Raising a lower bound with T1 and T2 operators, a few at a time: 7 electrons in 6 orbitals of the radical cation of propadienone

C₃H₂O⁺, the radical cation of propadienone (SMILES C=C=C=O, with its heavy atoms numbered from the left). Bond lengths in Å: C2–C3 1.31; C3–O 1.13; C1–H6 1.10. We keep 7 electrons in 6 localized ROHF/6-31G orbitals of the doublet, and freeze the other 20. Filled in the mean field: 1 = sp(O), 2 = σ(C1–H6), 3 = π(C3–O). Half filled: 4 = p(C2) + p(C3) − p(O). Empty: 5 = π*(C2–C3–O), 6 = σ*(C1–H6).

Let a_p and b_p remove an up and a down electron from orbital p, and E_pq = a_p†a_q + b_p†b_q. Then H = Σ h_pq E_pq + ½ Σ (pq|rs) (E_pq E_rs − δ_qr E_ps) is defined by these rounded integrals, with h_pq = h_qp and (pq|rs) = (qp|rs) = (rs|pq). Any others are set to zero. That can drop small repulsion integrals, apart from their mean field, which we add to h. With that and the rounding, this H is only a model of the active space. Energies are in millihartree.
h11 = −3694, h22 = −2438, h33 = −3242, h44 = −2348, h55 = −2318, h66 = −1515, h12 = 1, h23 = 13, h24 = 39, h25 = −19, h26 = −73, h34 = 277, h35 = −275, h36 = 29, h45 = 326, h46 = −43, h56 = 107
(11|11) = 905, (11|22) = 122, (11|33) = 602, (11|44) = 297, (11|55) = 398, (11|66) = 120, (22|22) = 675, (22|33) = 147, (22|44) = 263, (22|55) = 215, (22|66) = 630, (33|33) = 598, (33|44) = 340, (33|55) = 463, (33|66) = 143, (44|44) = 428, (44|55) = 414, (44|66) = 251, (55|55) = 498, (55|66) = 205, (66|66) = 645
(13|13) = 67, (14|14) = 21, (15|15) = 32, (24|24) = 21, (26|26) = 152, (34|34) = 75, (35|35) = 107, (45|45) = 119, (46|46) = 13
(11|24) = −14, (11|34) = −158, (11|35) = 146, (11|36) = −15, (11|45) = −146, (11|46) = 21, (11|56) = −15, (22|24) = 64, (22|25) = 34, (22|26) = 22, (22|34) = 31, (22|45) = 69, (22|46) = −33, (22|56) = 16, (33|24) = −20, (33|26) = 10, (33|34) = −91, (33|35) = 50, (33|45) = −131, (33|46) = 25, (33|56) = −13, (44|24) = −35, (44|25) = −20, (44|26) = 25, (44|34) = 32, (44|45) = 54, (44|46) = 27, (44|56) = 10, (55|24) = −33, (55|25) = −14, (55|26) = 24, (55|34) = 14, (55|35) = −39, (55|45) = −35, (55|46) = 30, (66|24) = 63, (66|25) = 31, (66|26) = −20, (66|34) = 28, (66|45) = 63, (66|46) = −43, (66|56) = 12
(13|14) = −36, (13|15) = 43, (14|15) = −26, (24|25) = 11, (24|26) = −17, (24|45) = −10, (24|46) = −13, (25|45) = −12, (26|45) = 13, (26|46) = 30, (26|56) = 16, (34|35) = −76, (34|45) = 49, (45|56) = 15

E₀ is the lowest energy of this finite-basis H for 7 electrons with total spin 1/2. ⟨H⟩ is linear in the moments γ_pq = ⟨E_pq⟩ and Γ(pq|rs) = ⟨E_pq E_rs⟩ − δ_qr γ_ps, the spin-free one- and two-electron reduced density matrices (RDMs). As H is real, we can take the state to be real, with γ_pq = γ_qp and Γ(pq|rs) = Γ(rs|pq) = Γ(qp|sr). Minimizing ⟨H⟩ over all values of the moments that meet a chosen set of necessary conditions is a semidefinite program, and gives a lower bound (the variational 2-RDM method, or bootstrap).

Our operators are the excitations E_pq, the triplet excitations M_pq = √6 b_p†a_q, the singlet pairs S_pq = b_q a_p + b_p a_q, the triplet pairs T_pq = √6 a_q a_p, the hole pairs S† and T†, and c_p = √2 a_p and c†. The square roots only clear fractions. Averaging a state over all directions of its spin leaves γ and Γ unchanged, so we always do so, for trial states too. Then γ and Γ determine the averages of our operators' products, through ⟨a_p†a_q⟩ = γ_pq/2, ⟨a_p†b_r†b_s a_q⟩ = [2Γ(pq|rs) + Γ(ps|rq)]/6 and ⟨a_p†a_r†a_s a_q⟩ = [Γ(pq|rs) − Γ(ps|rq)]/6, and the same with a and b exchanged.

The N-representability conditions that we impose are:
- Sum rules, two for the number of electrons and one for the total spin: Σ γ_pp = 7, Σ_r Γ(pq|rr) = 6γ_pq and Σ Γ(pq|qp) = −12.
- The square O†O has ⟨O†O⟩ ≥ 0 for every real combination O of the operators in a chosen basis, so that their moment matrix ⟨A†B⟩ is positive semidefinite. It has a block for each type of operator, and the constant 1 counts as type E. Complete blocks give the P (S, T), Q (S†, T†) and G (E, M) conditions.

For a cubic operator O, the three-body terms cancel in the anticommutator {O†, O} = O†O + OO†, which we take as its square. So ⟨{O†, O}⟩ ≥ 0 is one more condition on the same moments (Erdahl). Cubic operators in the basis get blocks of their own, with entries ⟨{A†, B}⟩. The blocks Ec and Ma hold the products E_pq c_r (spin 1/2) and M_pq a_r (spin 3/2), and if complete they give the T2 condition. Sc and Ta hold S_pq c_r (spin 1/2) and T_pq a_r (spin 3/2), and give T1. Not all are independent, as S_pq c_r + S_qr c_p + S_rp c_q = 0.

This H is small enough to diagonalize, so we do that first. To make a trial state, we take the main kets of the exact lowest state, and optimize and round their amplitudes. This trial state, which we don't normalize, gives an upper bound. In its kets, pq creates the singlet pair a_p†b_q† + a_q†b_p†, pp creates a_p†b_p†, and a lone p creates a_p†.
ψ = 500|11 22 33 4⟩ − 48|11 22 55 4⟩ − 43|11 33 66 4⟩ + 41|11 22 45 3⟩ − 38|11 22 44 3⟩ − 38|11 22 44 5⟩ + 13|11 22 35 4⟩ + 10|11 22 33 5⟩ + 10|11 33 66 2⟩ + 8|11 24 33 6⟩ − 7|11 33 44 6⟩ − 7|22 33 55 4⟩ − 6|22 33 44 5⟩ − 5|11 33 55 2⟩ + 4|11 22 55 3⟩ − 4|11 26 33 5⟩ − 4|11 45 66 3⟩ + 4|11 55 66 4⟩ − 3|11 22 33 6⟩ + 3|11 22 44 6⟩ − 3|11 22 46 3⟩ + 3|11 22 56 4⟩ + 3|11 33 44 5⟩ − 3|11 33 45 2⟩ + 3|11 44 66 3⟩ + 3|11 44 66 5⟩ + 2|11 24 33 5⟩ + 2|11 26 33 4⟩ + 2|11 33 56 4⟩ + 2|11 44 55 2⟩ − |11 24 55 6⟩ − |11 33 66 5⟩ − |11 35 66 4⟩ + |11 45 66 2⟩ − |11 55 66 2⟩
Its energy is U ≈ −13922.689, and its correlation energy, counted from its first ket, is 38. The orbitals hold 2.00, 1.98, 1.95, 1.01, 0.04 and 0.02 electrons. By the gap we mean U minus the lower bound, and by a gain or loss a rise or fall of the lower bound. We also use E₀ to judge our progress and decide when to stop.

We start with every linear and quadratic operator in the basis. The bound is then −13926.90.

At each step we look for single operators or small groups that would rule out the current minimizer, and shortlist them, mainly by cheap estimates that use ψ. We try each candidate by solving again, and keep the one that raises the bound most per operator. Those that we show or work through are picked afterwards: the winner, and a sample that favours large gains and violations. Choices are made before rounding, and ties or very near ties are broken arbitrarily. Gains, losses and computed bounds follow from the rounded gaps, so a very small gain or loss shows as zero. Moments, matrix entries, weights and other diagnostics are each rounded from unrounded values, so they can disagree in the last digits, or show as zero when small. Numbers are computed in floating point unless they are called proved. Proved bounds are rounded outwards, and the windows between them come from the printed numbers, as do percentages. By the minimizer we mean the optimal moments, taken near their analytic centre if they aren't unique.

In tables, O combines the new operators, and perhaps some already in the basis, so that its square has a negative average at the minimizer.

Steps 1 and 2, showing only what we keep:
step | gap | add | O | ⟨{O†, O}⟩ | in ψ | gain
1 | 4.21 | M54a5 | M54a5 | −0.023 | 0.023 | 0.22
2 | 3.99 | M34a5, M44a5, M53a5 | M53a5 + 0.1 M34a5 − 0.1 M44a5 | −0.017 | 0.020 | 0.64

The dual solution is a certificate: it writes ⟨H⟩ as the bound plus nonnegative terms, such as weighted squares. A term's slack is its value in ψ, so the slacks add up to the gap and show where the bound, or ψ, falls short. In a tight certificate, an operator's square can therefore have a large weight only if the operator nearly annihilates ψ. A certificate's split into squares isn't unique, so squares that we quote in different places can come from different splits.

Step 3. The gap is 3.35. We try 48 candidates, and show 6.
Terms with most slack, taking at most one from each block: the square of M35 − 0.28 M34 + 0.27 M33 + 0.12 M45 + … with weight 84 has 0.5; the square of S35† + 0.39 S44† − 0.17 S25† − 0.12 S26† + … with weight 64 has 0.43.
The off-diagonal moments that lower the minimizer's energy most, relative to ψ, are Γ(11|34) = 0.167 (0.157 in ψ; coefficient −316 in ⟨H⟩, counting every term with this moment), Γ(35|35) = −0.202 (−0.186 in ψ; coefficient 107 in ⟨H⟩), Γ(33|34) = 0.079 (0.071 in ψ; coefficient −182 in ⟨H⟩) and Γ(22|24) = −0.009 (0.000 in ψ; coefficient 128 in ⟨H⟩).
Gains from some candidates: M22a4, M22a5 and M22a6 → 0.07; M53a4 → 0.03; S33c4, S34c5 and S44c5 → 0.10; S33c4, S34c5, S44c5, S45c3 and S55c4 → 0.44; S33c4, S34c5, S44c5 and S55c4 → 0.30; T24a6, T25a6, T34a6 and T45a6 → 0.09.
A larger group can help where its members can't. So when progress is slow, we may also add many of a block's operators at once, and repeatedly drop those that the certificate needs least. Of the groups along the way that are small enough for one step (never over 14) and keep over 15% of the gain that the pruning starts with, we take the one that gains most per operator. Blocks that are hardly violated or lack fewer than four operators are left out. A dash means that the operators added gain too little to be worth pruning, or that pruning left no such group. In blocks Ec, Ma and Sc the pruning starts from only 64 of the missing operators.
block | lowest eigenvalue if complete | missing operators | gain from all | group left by pruning | its gain | per operator
Ec | −0.040 | 216 | 3.06 | E33c4, E33c5, E34c3, E34c4, E34c5, E35c3, E35c4, E53c3, E53c4, E54c3, E54c5, E55c4 | 0.65 | 0.054
Ma | −0.031 | 86 | 1.60 | M33a4, M33a5, M53a4 | 0.27 | 0.090
Sc | −0.048 | 90 | 2.59 | S33c4, S44c3, S44c5, S45c3, S55c3, S55c4 | 0.68 | 0.11
Ta | −0.010 | 20 | 0.24 | T23a5, T23a6, T24a6, T25a6, T34a5, T34a6, T45a6 | 0.19 | 0.027
We keep S33c4, S44c3, S44c5, S45c3, S55c3 and S55c4.

Step 4, showing only what we keep:
step | gap | add | O | ⟨{O†, O}⟩ | in ψ | gain
4 | 2.671 | S24c3 | S55c3 + 0.1 S55c4 − 0.08 S24c3 | −0.0080 | 0.011 | 0.306

If a square averages to −v at the minimizer, forcing it up to zero should raise the bound by about kv²/2, where k is its stiffness. A new operator often gains more than that, since it allows other squares too. One extra solve gives the stiffness of every square: 1/k = gᵀ(∇²Φ)⁻¹g, where g is the gradient of that average with respect to the independent moments, and Φ = −μ Σ log det is the interior-point solver's barrier, summed over the blocks and scalar inequalities, at the central path's point with μ = gap/200.

Step 5. The gap is 2.365. We try 30 candidates, and show 11.
Slack in each block or other part of the certificate, leaving out any that rounds to zero: E 0.76, M 0.52, S 0.32, S† 0.31, T 0.02, T† 0.01, Ma 0.18, Sc 0.25.
Terms with most slack: the square of E66 + 0.91 E22 − 0.64 E26 − 1.79 + … with weight 215 has 0.36; the square of M26 − 0.52 M22 − 0.49 M66 − 0.4 M35 + … with weight 81 has 0.22; the square of S22† − 0.79 S11† + 0.17 S34† − 0.16 S35† + … with weight 55 has 0.21.
(a) The minimizer has Γ(33|45) = 0.042 (0.030 in ψ; coefficient −262 in ⟨H⟩) and γ55 = 0.0384 (0.0353 in ψ). For A = S45c3, B = S55c3, C = S33c4 and D = S11c3,
⟨{A†, A}⟩ = 4 − 2γ33 − 2γ44 − 2γ55 + Γ(33|44) + Γ(33|55) + 2Γ(44|55) + 2Γ(45|54) = 0.0416
⟨{A†, B}⟩ = −4γ45 + 2Γ(33|45) + 4Γ(45|55) = 0.0287, ⟨{B†, B}⟩ = 8 − 4γ33 − 8γ55 + 4Γ(33|55) + 4Γ(55|55) = 0.0310
⟨{A†, C}⟩ = 2γ35 − 2Γ(33|35) − 2Γ(34|45) − 2Γ(35|44) = 0.299, ⟨{B†, C}⟩ = −4Γ(35|45) = 0.084, ⟨{C†, C}⟩ = 8 − 8γ33 − 4γ44 + 4Γ(33|33) + 4Γ(33|44) = 3.91
⟨{A†, D}⟩ = 4Γ(14|15) = 0.064, ⟨{B†, D}⟩ = 4Γ(15|15) = −0.145, ⟨{C†, D}⟩ = −4Γ(13|14) = 0.01, ⟨{D†, D}⟩ = 8 − 8γ11 − 4γ33 + 4Γ(11|11) + 4Γ(11|33) = 7.81
So O = A − 0.8B − 0.06C − 0.02D has ⟨{O†, O}⟩ = −0.0023, against 0.00094 in ψ.
Adding S11c3 would give the enlarged matrix the lowest eigenvalue −0.0029, whose eigenvector's square has stiffness 33000, which suggests a gain of 0.14. It gains 0.120.
(b) The minimizer has γ45 = 0.010 (0.003 in ψ; coefficient 652 in ⟨H⟩) and Γ(24|42) = −0.995 (−1.002 in ψ; coefficient 21 in ⟨H⟩). For A = T24a6 and B = T25a6,
⟨{A†, A}⟩ = 6 − 3γ22 − 3γ44 − 3γ66 + Γ(22|44) + Γ(22|66) − Γ(24|42) − Γ(26|62) + Γ(44|66) − Γ(46|64) = −0.0027
⟨{A†, B}⟩ = −3γ45 + Γ(22|45) − Γ(24|52) + Γ(45|66) − Γ(46|65) = −0.0043, ⟨{B†, B}⟩ = 6 − 3γ22 − 3γ55 − 3γ66 + Γ(22|55) + Γ(22|66) − Γ(25|52) − Γ(26|62) + Γ(55|66) − Γ(56|65) = 0.003
So O = A + 0.5B has ⟨{O†, O}⟩ = −0.0063, against 0.00063 in ψ.
Adding T24a6 and T25a6 would give eigenvalue −0.0050 and stiffness 5100, so we expect 0.064. They gain 0.073, and separately they gain 0.012 and 0.000.
(c) The minimizer has Γ(56|65) = −0.013 (0.000 in ψ; coefficient 0 in ⟨H⟩). For A = E56c2 and B = E56c4,
⟨{A†, A}⟩ = 2γ55 − Γ(22|55) + Γ(22|66) + 2Γ(56|65) = −0.0020
⟨{A†, B}⟩ = −Γ(24|55) + Γ(24|66) = −0.010, ⟨{B†, B}⟩ = 2γ55 − Γ(44|55) + Γ(44|66) + 2Γ(56|65) = 0.030
So O = A + 0.3B has ⟨{O†, O}⟩ = −0.0053, against 0.0036 in ψ.
Adding E56c2 and E56c4 would give eigenvalue −0.0051 and stiffness 1100, so we expect 0.014. They gain 0.009, and separately they gain 0.002 and 0.000.
Gains from other candidates: E36c2 → 0.004; M22a4 → 0.019; M53a4 → 0.110; M55a6 → 0.029; S34c5 → 0.044; S36c2 → 0.016; S36c5 → 0.040; S56c3 → 0.062.
We keep S11c3, which takes three electrons from sp(O) and π(C3–O). The new certificate has S11c3 in the square of S55c3 − 0.71 S45c3 + 0.36 S44c3 + 0.021 S11c3 + …, with weight 34, and its cross terms with S11c3 supply 5.7 of the coefficient 32 of Γ(15|15) in ⟨H⟩.

Step 6. The gap is 2.245. We try 29 candidates, and show 7.
(a) The minimizer has Γ(55|55) = 0.022 (0.019 in ψ). For A = M54a5, B = M53a5, C = M34a5 and D = M53a4,
⟨{A†, A}⟩ = 3γ55 − Γ(44|55) − 2Γ(45|54) − 3Γ(55|55) = 0.0172
⟨{A†, B}⟩ = −Γ(34|55) − 2Γ(35|54) = 0.01418, ⟨{B†, B}⟩ = 3γ55 − Γ(33|55) − 2Γ(35|53) − 3Γ(55|55) = 0.0567
⟨{A†, C}⟩ = 3γ35 − Γ(34|45) − 2Γ(35|44) − 3Γ(35|55) = 0.0921, ⟨{B†, C}⟩ = −3Γ(34|35) = −0.229, ⟨{C†, C}⟩ = 3γ33 − 2Γ(33|44) − 2Γ(33|55) − Γ(34|43) − Γ(35|53) + Γ(44|55) − Γ(45|54) = 2.95
⟨{A†, D}⟩ = Γ(34|45) − Γ(35|44) + 3Γ(35|55) = −0.110, ⟨{B†, D}⟩ = Γ(33|45) − Γ(34|53) − 3Γ(45|55) = 0.073, ⟨{C†, D}⟩ = 3Γ(35|35) = −0.58, ⟨{D†, D}⟩ = 3γ55 + Γ(33|44) − 2Γ(33|55) − Γ(34|43) − Γ(35|53) − 2Γ(44|55) − Γ(45|54) = 2.95
So O = A − 0.6B − 0.07C + 0.04D has ⟨{O†, O}⟩ = −0.0014, against 0.0063 in ψ.
Adding M53a4 would give eigenvalue −0.0029 and stiffness 26000, so we expect 0.11. It gains 0.114.
(b) For A = E36c2,
⟨{A†, A}⟩ = 2γ33 − Γ(22|33) + Γ(22|66) + 2Γ(36|63) = −0.0034
So O = A has ⟨{O†, O}⟩ = −0.0034, against 0.0019 in ψ.
Adding E36c2 would give eigenvalue −0.0034 and stiffness 1700, so we expect 0.010. It gains 0.006.
Gains from other candidates: M22a4 → 0.022; S22c3 → 0.098; S56c2 → 0.016; S56c3 → 0.069; S66c3 → 0.027.
We keep M53a4. The new certificate has M53a4 in the square of M54a5 − 0.87 M53a5 − 0.09 M34a5 + 0.03 M53a4 + …, with weight 30.

Step 7. The gap is 2.131. We try 29 candidates, and show 8.
Off the diagonal, the energy is lowered most by Γ(11|34) = 0.162 (0.157 in ψ; coefficient −316 in ⟨H⟩), γ45 = 0.0017 (0.0033 in ψ; coefficient 652 in ⟨H⟩), Γ(22|24) = −0.007 (0.000 in ψ; coefficient 128 in ⟨H⟩) and Γ(35|35) = −0.194 (−0.186 in ψ; coefficient 107 in ⟨H⟩).
The minimizer has Γ(24|42) = −0.995 (−1.002 in ψ; coefficient 21 in ⟨H⟩) and γ66 = 0.0181 (0.0164 in ψ). For A = T24a6 and B = T25a6,
⟨{A†, A}⟩ = 6 − 3γ22 − 3γ44 − 3γ66 + Γ(22|44) + Γ(22|66) − Γ(24|42) − Γ(26|62) + Γ(44|66) − Γ(46|64) = −0.0031
⟨{A†, B}⟩ = −3γ45 + Γ(22|45) − Γ(24|52) + Γ(45|66) − Γ(46|65) = −0.0038, ⟨{B†, B}⟩ = 6 − 3γ22 − 3γ55 − 3γ66 + Γ(22|55) + Γ(22|66) − Γ(25|52) − Γ(26|62) + Γ(55|66) − Γ(56|65) = 0.002
So O = A + 0.5B has ⟨{O†, O}⟩ = −0.0064, against 0.00063 in ψ.
Adding T24a6 and T25a6 would give eigenvalue −0.0052 and stiffness 5400, so we expect 0.073. They gain 0.086, and separately they gain 0.014 and 0.000.
Other candidates:
add | lowest eigenvector of the enlarged matrix | eigenvalue −v | eigenvector's square in ψ | k | kv²/2 | gain
E36c2 | E36c2 | −0.0035 | 0.0019 | 1700 | 0.010 | 0.007
M22a4 | M22a4 − 0.04 M54a5 + 0.03 M53a5 + … | −0.0086 | 0.0022 | 800 | 0.030 | 0.027
M52a4 | 0.8 M54a5 − 0.6 M53a5 − 0.07 M34a5 − 0.012 M52a4 + … | −0.00040 | 0.0019 | 130000 | 0.010 | 0.018
S22c3 | 0.9 S45c3 − 0.2 S44c5 − 0.2 S55c3 + 0.016 S22c3 + … | −0.0018 | 0.0024 | 89000 | 0.14 | 0.102
S25c4 | 0.6 S44c5 − 0.6 S55c3 − 0.4 S45c3 + 0.3 S25c4 + … | −0.0026 | 0.0061 | 2600 | 0.009 | 0.026
S34c5 | 0.9 S34c5 − 0.3 S45c3 + 0.2 S44c3 − 0.2 S55c3 + … | −0.0053 | 0.0023 | 1600 | 0.022 | 0.024
S56c3 | 0.7 S44c3 − 0.5 S56c3 − 0.4 S45c3 + 0.1 S55c3 + … | −0.015 | 0.011 | 370 | 0.042 | 0.074
We keep S22c3, which takes three electrons from σ(C1–H6) and π(C3–O).

Step 8. The gap is 2.029. We try 30 candidates, and show 13.
(a) The minimizer has Γ(45|46) = 0.006 (0.000 in ψ; coefficient 0 in ⟨H⟩). For A = S44c3, B = S35c6 and C = S33c4,
⟨{A†, A}⟩ = 8 − 4γ33 − 8γ44 + 4Γ(33|44) + 4Γ(44|44) = 0.0245
⟨{A†, B}⟩ = −2Γ(45|46) = −0.0122, ⟨{B†, B}⟩ = 4 − 2γ33 − 2γ55 − 2γ66 + 2Γ(33|55) + Γ(33|66) + 2Γ(35|53) + Γ(55|66) = 0.024
⟨{A†, C}⟩ = 4γ34 − 4Γ(33|34) − 4Γ(34|44) = −0.305, ⟨{B†, C}⟩ = 2Γ(35|46) = 0.005, ⟨{C†, C}⟩ = 8 − 8γ33 − 4γ44 + 4Γ(33|33) + 4Γ(33|44) = 3.91
So O = A + 0.4B + 0.08C has ⟨{O†, O}⟩ = −0.0049, against 0.0070 in ψ.
Adding S35c6 would give eigenvalue −0.0057 and stiffness 1200, so we expect 0.019. It gains 0.049.
(b) The minimizer has Γ(45|46) = 0.006 (0.000 in ψ; coefficient 0 in ⟨H⟩). For A = S44c3, B = S56c3 and C = S33c4,
⟨{A†, A}⟩ = 8 − 4γ33 − 8γ44 + 4Γ(33|44) + 4Γ(44|44) = 0.025
⟨{A†, B}⟩ = 4Γ(45|46) = 0.024, ⟨{B†, B}⟩ = 4 − 2γ33 − 2γ55 − 2γ66 + Γ(33|55) + Γ(33|66) + 2Γ(55|66) + 2Γ(56|65) = 0.028
⟨{A†, C}⟩ = 4γ34 − 4Γ(33|34) − 4Γ(34|44) = −0.305, ⟨{B†, C}⟩ = −2Γ(35|46) − 2Γ(36|45) = −0.01, ⟨{C†, C}⟩ = 8 − 8γ33 − 4γ44 + 4Γ(33|33) + 4Γ(33|44) = 3.91
So O = A − 0.6B + 0.1C has ⟨{O†, O}⟩ = −0.014, against 0.017 in ψ.
Adding S56c3 would give eigenvalue −0.016 and stiffness 380, so we expect 0.049. It gains 0.078.
Gains from other candidates: E36c2 → 0.005; M22a4 → 0.022; M24a5 → 0.019; M43a6 → 0.024; M52a4 → 0.018; S25c3 → 0.017; S26c3 → 0.013; S33c5 → 0.062; S34c5 → 0.022; S36c2 → 0.018; T24a6 and T25a6 → 0.079.
We keep S56c3, which takes three electrons from π(C3–O), π*(C2–C3–O) and σ*(C1–H6). Since S56c3 takes an electron from the nearly empty σ*(C1–H6), and its adjoint puts an electron into the nearly full π(C3–O), both nearly annihilate ψ, and its square averages to only 0.033 there. The new certificate has S56c3 in the square of S55c3 − 0.85 S45c3 + 0.28 S44c3 − 0.09 S56c3 + …, with weight 37, and its cross terms with S56c3 supply 12 of the coefficient 60 of Γ(46|55) in ⟨H⟩.

Step 9. The gap is 1.951. We try 29 candidates, and show 10.
(a) The minimizer has Γ(24|42) = −0.997 (−1.002 in ψ; coefficient 21 in ⟨H⟩). For A = M22a4,
⟨{A†, A}⟩ = 3γ22 − 3Γ(22|22) − Γ(22|44) − 2Γ(24|42) = −0.007
So O = A has ⟨{O†, O}⟩ = −0.0070, against 0.0022 in ψ.
Adding M22a4 would give eigenvalue −0.0074 and stiffness 810, so we expect 0.022. It gains 0.022.
(b) For A = S44c3, B = S33c5, C = S33c4 and D = S55c4,
⟨{A†, A}⟩ = 8 − 4γ33 − 8γ44 + 4Γ(33|44) + 4Γ(44|44) = 0.0248
⟨{A†, B}⟩ = −4Γ(34|54) = −0.00580, ⟨{B†, B}⟩ = 8 − 8γ33 − 4γ55 + 4Γ(33|33) + 4Γ(33|55) = 0.0291
⟨{A†, C}⟩ = 4γ34 − 4Γ(33|34) − 4Γ(34|44) = −0.3046, ⟨{B†, C}⟩ = −4γ45 + 4Γ(33|45) = 0.098, ⟨{C†, C}⟩ = 8 − 8γ33 − 4γ44 + 4Γ(33|33) + 4Γ(33|44) = 3.91
⟨{A†, D}⟩ = −4Γ(35|45) = 0.082, ⟨{B†, D}⟩ = −4Γ(34|35) = −0.305, ⟨{C†, D}⟩ = 4Γ(35|35) = −0.77, ⟨{D†, D}⟩ = 8 − 4γ44 − 8γ55 + 4Γ(44|55) + 4Γ(55|55) = 3.92
So O = A − 0.6B + 0.08C − 0.05D has ⟨{O†, O}⟩ = −0.0014, against 0.0047 in ψ.
Adding S33c5 would give eigenvalue −0.0033 and stiffness 3100, so we expect 0.017. It gains 0.075.
Gains from other candidates: E36c2 → 0.003; S22c4 → 0.022; S23c5 → 0.024; S24c5 → 0.046; S25c3 → 0.029; S35c4 → 0.020; S46c3 → 0.042; T24a6 and T25a6 → 0.064.
We keep S33c5, which takes three electrons from π(C3–O) and π*(C2–C3–O). Since S33c5 takes an electron from the nearly empty π*(C2–C3–O), and its adjoint puts an electron into the nearly full π(C3–O), both nearly annihilate ψ, and its square averages to only 0.029 there. The new certificate has S33c5 in the square of S45c3 + 0.29 S33c5 − 0.16 S44c3 − 0.14 S44c5 + …, with weight 63, and its cross terms with S33c5 supply −73 of the coefficient −182 of Γ(33|34) in ⟨H⟩.

Step 10. The gap is 1.876. We try 48 candidates, and show 11.
(a) The minimizer has Γ(33|66) = 0.014 (0.032 in ψ) and Γ(33|46) = −0.018 (−0.014 in ψ; coefficient 50 in ⟨H⟩). For A = S44c3, B = S46c3, C = S56c3 and D = S33c4,
⟨{A†, A}⟩ = 8 − 4γ33 − 8γ44 + 4Γ(33|44) + 4Γ(44|44) = 0.0263
⟨{A†, B}⟩ = −4γ46 + 2Γ(33|46) + 4Γ(44|46) = −0.0097, ⟨{B†, B}⟩ = 4 − 2γ33 − 2γ44 − 2γ66 + Γ(33|44) + Γ(33|66) + 2Γ(44|66) + 2Γ(46|64) = 0.026
⟨{A†, C}⟩ = 4Γ(45|46) = 0.0010, ⟨{B†, C}⟩ = −2γ45 + Γ(33|45) + 2Γ(45|66) + 2Γ(46|65) = 0.0244, ⟨{C†, C}⟩ = 4 − 2γ33 − 2γ55 − 2γ66 + Γ(33|55) + Γ(33|66) + 2Γ(55|66) + 2Γ(56|65) = 0.029
⟨{A†, D}⟩ = 4γ34 − 4Γ(33|34) − 4Γ(34|44) = −0.299, ⟨{B†, D}⟩ = 2γ36 − 2Γ(33|36) − 2Γ(34|46) − 2Γ(36|44) = −0.008, ⟨{C†, D}⟩ = −2Γ(35|46) − 2Γ(36|45) = −0.014, ⟨{D†, D}⟩ = 8 − 8γ33 − 4γ44 + 4Γ(33|33) + 4Γ(33|44) = 3.91
So O = A + 0.8B − 0.6C + 0.08D has ⟨{O†, O}⟩ = −0.0093, against 0.013 in ψ.
Adding S46c3 would give eigenvalue −0.0089 and stiffness 810, so we expect 0.032. It gains 0.054.
(b) The minimizer has Γ(24|42) = −0.996 (−1.002 in ψ; coefficient 21 in ⟨H⟩). For A = M22a4,
⟨{A†, A}⟩ = 3γ22 − 3Γ(22|22) − Γ(22|44) − 2Γ(24|42) = −0.0068
So O = A has ⟨{O†, O}⟩ = −0.0068, against 0.0022 in ψ.
Adding M22a4 would give eigenvalue −0.0072 and stiffness 760, so we expect 0.020. It gains 0.017.
(c) The minimizer has Γ(25|52) = −0.025 (−0.035 in ψ; coefficient 0 in ⟨H⟩). For A = M22a5 and B = M42a4,
⟨{A†, A}⟩ = 3γ22 − 3Γ(22|22) − Γ(22|55) − 2Γ(25|52) = −0.0008
⟨{A†, B}⟩ = −2Γ(24|45) − Γ(25|44) = −0.071, ⟨{B†, B}⟩ = 3γ44 − Γ(22|44) − 2Γ(24|42) − 3Γ(44|44) = 2.95
So O = A + 0.02B has ⟨{O†, O}⟩ = −0.0025, against 0.0037 in ψ.
Adding M22a5 and M42a4 would give eigenvalue −0.0033 and stiffness 1100, so we expect 0.006. They gain 0.004, and separately they gain 0.004 and 0.000.
Gains from other candidates: E46c2, E56c2 and E56c4 → 0.012; S33c2 and S55c2 → 0.064; S34c5 → 0.034; S35c4 → 0.034; S36c2 → 0.017; S55c2 → 0.025; S56c2 → 0.008; T24a5, T24a6 and T25a6 → 0.096.
We keep S46c3.

Step 11. The gap is 1.822. We try 49 candidates, and show 8.
add | eigenvector | −v | in ψ | k | kv²/2 | gain
E34c2, E36c2, E46c2 | 0.8 E36c2 − 0.6 E46c2 − 0.2 E34c2 | −0.0058 | 0.0040 | 920 | 0.015 | 0.012
S23c5 | 0.8 S55c3 − 0.4 S23c5 − 0.3 S44c5 − 0.2 S44c3 + … | −0.0020 | 0.0035 | 2500 | 0.005 | 0.014
S23c6 | 0.8 S23c6 − 0.4 S44c3 − 0.3 S46c3 + 0.2 S33c5 + … | −0.0016 | 0.0029 | 2700 | 0.003 | 0.004
S26c3 | 0.8 S26c3 + 0.5 S46c3 + 0.3 S44c3 − 0.2 S56c3 + … | −0.0042 | 0.0052 | 2700 | 0.024 | 0.037
S26c4, S36c2, S46c2 | 0.6 S46c2 − 0.5 S36c2 − 0.5 S26c4 + 0.2 S46c3 + … | −0.011 | 0.0023 | 420 | 0.025 | 0.025
S33c6, S45c6, S55c6 | 0.9 S33c6 + 0.3 S46c3 − 0.2 S45c6 + 0.1 S44c3 + … | −0.026 | 0.053 | 82 | 0.028 | 0.030
S34c5 | 0.9 S34c5 − 0.3 S45c3 + 0.2 S44c3 − 0.2 S55c3 + … | −0.0067 | 0.0041 | 1900 | 0.043 | 0.041
T24a5, T24a6, T25a6 | 0.7 T24a6 + 0.7 T25a6 + 0.2 T24a5 | −0.0046 | 0.0017 | 5400 | 0.057 | 0.061
We keep S34c5. The new certificate has S34c5 in the square of S34c5 − 0.7 S55c3 − 0.41 S45c3 + 0.26 S44c5 + …, with weight 6.1, and its cross terms with S34c5 supply 13 of the coefficient 64 of Γ(34|44) in ⟨H⟩.

Step 12. The gap is 1.781. We try 49 candidates, and show 8.
add | eigenvector | −v | in ψ | k | kv²/2 | gain
M22a4, M22a5, M42a5 | 0.7 M22a4 + 0.6 M22a5 + 0.3 M42a5 + 0.2 M54a5 + … | −0.0091 | 0.0047 | 1100 | 0.046 | 0.063
S24c5 | 0.8 S44c5 − 0.4 S24c5 − 0.2 S55c3 − 0.2 S34c5 + … | −0.0068 | 0.0079 | 1100 | 0.025 | 0.045
S25c3 | 0.7 S55c3 + 0.5 S25c3 − 0.3 S44c3 + 0.3 S33c5 + … | −0.0041 | 0.0039 | 2000 | 0.017 | 0.036
S26c3, S36c2, S46c2 | 0.6 S46c2 + 0.5 S26c3 − 0.4 S36c2 + 0.4 S46c3 + … | −0.010 | 0.0037 | 660 | 0.033 | 0.066
S33c2, S55c2 | 0.9 S55c2 − 0.4 S55c3 + 0.2 S34c5 − 0.2 S45c3 + … | −0.020 | 0.045 | 150 | 0.030 | 0.077
S33c6, S45c6, S55c6 | 0.9 S33c6 + 0.4 S46c3 − 0.2 S45c6 + 0.1 S44c3 + … | −0.023 | 0.051 | 86 | 0.023 | 0.029
S36c2 | 0.8 S36c2 − 0.4 S46c3 + 0.2 S34c5 + 0.2 S56c3 + … | −0.0039 | 0.0048 | 2100 | 0.016 | 0.016
T24a6, T25a6 | 0.8 T24a6 + 0.6 T25a6 | −0.0022 | 0.00061 | 7300 | 0.018 | 0.021
We keep S24c5. The new certificate has S24c5 in the square of S45c3 + 0.79 S34c5 − 0.45 S44c5 + 0.25 S24c5 + …, with weight 18, and its cross terms with S24c5 supply −17 of the coefficient −70 of Γ(24|44) in ⟨H⟩.

Step 13. The gap is 1.736. We try 49 candidates, and show 5.
Slack by part: E 0.53, M 0.38, S 0.24, S† 0.17, T 0.02, T† 0.01, Ma 0.10, Sc 0.29.
Gains from some candidates: M22a4, M22a5 and M22a6 → 0.049; S23c6, S34c6 and S44c6 → 0.015; S23c6, S36c4 and S44c6 → 0.015; S33c2 and S55c2 → 0.069; T24a6 and T25a6 → 0.020.
We again add many operators at once and prune them. In blocks Ec, Ma and Sc the pruning starts from only 64 of the missing operators.
block | lowest eigenvalue if complete | missing operators | gain from all | group left by pruning | its gain | per operator
Ec | −0.027 | 216 | 1.444 | E22c2, E22c3, E22c5, E22c6, E23c2, E25c2, E26c2, E26c6, E33c2, E42c6, E44c2, E45c2, E46c2, E62c6 | 0.135 | 0.010
Ma | −0.023 | 85 | 0.686 | M22a4, M22a6, M42a4, M62a4 | 0.139 | 0.035
Sc | −0.037 | 76 | 1.023 | S22c4, S23c6, S25c3, S33c2, S36c2, S55c2, S66c2 | 0.156 | 0.022
Ta | −0.0051 | 20 | 0.091 | T24a6, T25a6 | 0.020 | 0.010
We keep M22a4, M22a6, M42a4 and M62a4.

Step 14. The gap is 1.597. We try 49 candidates, and show 7.
Terms with most slack: the square of E66 + 0.93 E22 − 0.91 E26 − 1.8 + … with weight 192 has 0.27; the square of S45c3 − 0.33 S44c5 + 0.24 S33c5 − 0.15 S44c3 + … with weight 52 has 0.13; the square of M26 − 0.3 M35 − 0.23 M66 − 0.19 M22 + … with weight 111 has 0.13.
Gains from some candidates: E32c6 → 0.007; S25c3 → 0.033; S33c2 and S55c2 → 0.066; S33c6, S45c6 and S55c6 → 0.038; S55c2 → 0.027; T24a5, T24a6 and T25a6 → 0.028; T24a5 and T25a6 → 0.004.
We again add many operators at once and prune them. In blocks Ec, Ma and Sc the pruning starts from only 64 of the missing operators.
block | lowest eigenvalue if complete | missing operators | gain from all | group left by pruning | its gain | per operator
Ec | −0.025 | 216 | 1.305 | E22c2, E22c3, E22c5, E22c6, E23c2, E25c2, E26c2, E26c6, E42c5, E42c6, E44c2, E55c2, E62c6, E66c2 | 0.096 | 0.0069
Ma | −0.015 | 81 | 0.547 | M24a6, M25a6, M33a4, M42a6, M43a4, M44a6, M45a6, M52a6, M54a6, M62a5, M62a6, M64a6 | 0.282 | 0.024
Sc | −0.031 | 76 | 0.902 | S22c4, S22c5, S22c6, S23c6, S24c6, S26c4, S26c5, S33c6, S55c6, S66c2, S66c4, S66c5 | 0.436 | 0.036
Ta | −0.0060 | 20 | 0.071 | – | – | –
We keep S22c4, S22c5, S22c6, S23c6, S24c6, S26c4, S26c5, S33c6, S55c6, S66c2, S66c4 and S66c5.

Step 15. The gap is 1.161. We try 31 candidates, and show 10.
Terms with most slack: the square of E26 − 0.58 E66 − 0.53 E22 + 0.94 + … with weight 235 has 0.17; the square of S22c6 − 0.49 S34c5 − 0.44 S66c2 − 0.43 S45c3 + … with weight 52 has 0.14; the square of M54a5 − 0.93 M53a5 − 0.17 M22a6 + 0.13 M22a4 + … with weight 29 has 0.09.
add | eigenvector | −v | in ψ | k | kv²/2 | gain
M33a4 | 0.7 M54a5 − 0.7 M53a5 − 0.1 M33a4 − 0.08 M34a5 + … | −0.00032 | 0.0015 | 290000 | 0.015 | 0.017
M33a4, M64a6 | 0.6 M64a6 − 0.5 M54a5 + 0.5 M53a5 − 0.3 M22a4 + … | −0.0013 | 0.0018 | 6900 | 0.006 | 0.033
M62a5 | 0.7 M22a4 − 0.7 M22a6 + 0.04 M62a5 + 0.03 M53a5 + … | −0.00022 | 0.00069 | 190000 | 0.005 | 0.009
S25c4, S44c2, S56c2 | 0.6 S56c2 − 0.3 S26c4 + 0.3 S44c5 − 0.3 S22c6 + … | −0.0043 | 0.0026 | 3300 | 0.031 | 0.089
S34c2 | 0.7 S26c5 + 0.4 S26c4 − 0.4 S23c6 + 0.019 S34c2 + … | −0.00036 | 0.0013 | 79000 | 0.005 | 0.013
S44c2 | 0.6 S26c4 + 0.5 S26c5 − 0.4 S44c5 + 0.2 S44c2 + … | −0.0013 | 0.0028 | 9500 | 0.008 | 0.031
S44c6 | 0.6 S24c6 + 0.5 S44c6 + 0.3 S45c3 − 0.3 S44c3 + … | −0.0035 | 0.0017 | 710 | 0.004 | 0.011
S45c6 | 0.9 S22c6 − 0.2 S33c6 − 0.2 S23c6 + 0.07 S45c6 + … | −0.0020 | 0.0050 | 7800 | 0.016 | 0.044
S56c2 | 0.8 S56c2 − 0.5 S22c6 − 0.2 S26c4 + 0.2 S24c6 + … | −0.0027 | 0.0014 | 5500 | 0.020 | 0.044
S56c4 | 0.4 S22c6 − 0.4 S66c2 − 0.3 S34c5 − 0.025 S56c4 + … | −0.00052 | 0.0013 | 56000 | 0.008 | 0.022
We keep S45c6.

Steps 16 to 23, showing only what we keep:
step | gap | add | O | ⟨{O†, O}⟩ | in ψ | gain
16 | 1.117 | S25c6 | S25c6 + 0.7 S22c6 + 0.6 S23c6 | −0.0019 | 0.0024 | 0.045
17 | 1.072 | S44c2 | S26c4 + 0.6 S24c6 + 0.5 S26c5 + 0.2 S44c2 − 0.13 S24c5 | −0.00067 | 0.0017 | 0.039
18 | 1.033 | S26c3 | S23c6 + 0.8 S26c3 | −0.0017 | 0.0012 | 0.042
19 | 0.991 | S34c6 | S23c6 + 0.4 S34c6 − 0.1 S33c6 + 0.06 S45c6 | −0.0021 | 0.0030 | 0.036
20 | 0.955 | S44c6 | S24c6 + 0.9 S44c6 − 0.3 S34c6 + 0.02 S66c4 | −0.0053 | 0.0028 | 0.039
21 | 0.916 | S66c3 | (no short one found with round coefficients and a sizeable violation) | – | – | 0.029
22 | 0.887 | S46c5 | (no short one found with round coefficients and a sizeable violation) | – | – | 0.027
23 | 0.860 | S33c2, S45c2, S55c2 | S25c6 + S26c5 + 0.6 S66c2 + 0.3 S55c2 − 0.1 S45c2 + 0.04 S33c2 | −0.0010 | 0.0066 | 0.078

At steps 8, 15 and 21 we also tried adding many operators at once and pruning them, but got no better small group. With 46 operators added, the bound is −13923.471 and the gap is 0.782. We stop here to keep the program small.

To judge what completing one block would gain, we can add up kv²/2 over the negative eigenvectors that it would have at the last minimizer:
block | lowest eigenvalue | Σ kv²/2 | gain
Ec | −0.0058 | 0.44 | 0.502
Ma | −0.0018 | 0.068 | 0.146
Sc | −0.0023 | 0.029 | 0.087
Ta | −0.0013 | 0.043 | 0.077
Completing every cubic block would leave a gap of 0.270.

To see which of the first 18 choices still matter, we take each out of the final basis in turn:
operators | gain when added | loss if removed now
M54a5 | 0.22 | 0.138
M34a5, M44a5, M53a5 | 0.64 | 0.138
S33c4, S44c3, S44c5, S45c3, S55c3, S55c4 | 0.68 | 1.354
S24c3 | 0.306 | 0.097
S11c3 | 0.120 | 0.132
M53a4 | 0.114 | 0.075
S22c3 | 0.102 | 0.015
S56c3 | 0.078 | 0.046
S33c5 | 0.075 | 0.010
S46c3 | 0.054 | 0.018
S34c5 | 0.041 | 0.083
S24c5 | 0.045 | 0.052
M22a4, M22a6, M42a4, M62a4 | 0.139 | 0.034
S22c4, S22c5, S22c6, S23c6, S24c6, S26c4, S26c5, S33c6, S55c6, S66c2, S66c4, S66c5 | 0.436 | 0.676
S45c6 | 0.044 | 0.036
S25c6 | 0.045 | 0.089
S44c2 | 0.039 | 0.095
S26c3 | 0.042 | 0.082

Call an orbital full if it holds over 1.5 electrons in ψ, empty if under 0.5, and otherwise half-full. This is what the bound loses when a whole class of operators is taken out of the basis, leaving aside the constant and any linear operators:
block | takes electrons from | puts them into | operators | loss
Ma | full, half-full | full | 1 | 0.033
Ma | empty, full | full | 1 | 0.024
Ma | empty, half-full | full | 1 | 0.138
Ma | full, half-full | half-full | 1 | 0.012
Ma | empty, half-full | half-full | 1 | 0.107
Ma | full, half-full | empty | 2 | 0.084
Ma | empty, full | empty | 1 | 0.138
Ma | empty, half-full | empty | 1 | 0.138
Sc | full, full, full | – | 3 | 0.192
Sc | full, full, half-full | – | 3 | 0.598
Sc | empty, full, full | – | 6 | 0.437
Sc | empty, full, half-full | – | 8 | 1.110
Sc | empty, empty, full | – | 7 | 0.835
Sc | full, half-full, half-full | – | 2 | 0.187
Sc | empty, half-full, half-full | – | 2 | 0.179
Sc | empty, empty, half-full | – | 4 | 0.700
Sc | empty, empty, empty | – | 2 | 0.126

The sum-of-squares certificate for the conditions that we chose, rounded to rational numbers and verified in exact arithmetic, proves E₀ ≥ −13923.472. These are some of its main squares:
weight | operator | slack
110 | S22c6 − 0.25 S66c2 − 0.23 S44c5 + 0.22 S45c3 + … | 0.06
57 | S24c6 − 0.56 S26c5 + 0.24 S34c5 + 0.19 S55c3 + … | 0.05
45 | S23c6 + 0.49 S26c3 − 0.37 S55c3 + 0.19 S34c5 + … | 0.04
40 | S45c3 − 0.48 S55c3 − 0.37 S34c5 − 0.17 S44c3 + … | 0.06
25 | S55c3 − 0.36 S44c5 + 0.28 S25c6 − 0.16 S56c3 + … | 0.03
21 | M54a5 − 0.97 M22a6 − 0.96 M53a5 + 0.79 M22a4 + … | 0.08

With the trial state, we have proved −13923.472 ≤ E₀ ≤ −13922.688, a window of 0.784, or 2.1% of ψ's correlation energy. Our earlier diagonalization gave E₀ ≈ −13922.794, so the lower bound is off by 0.678 and the upper by 0.106.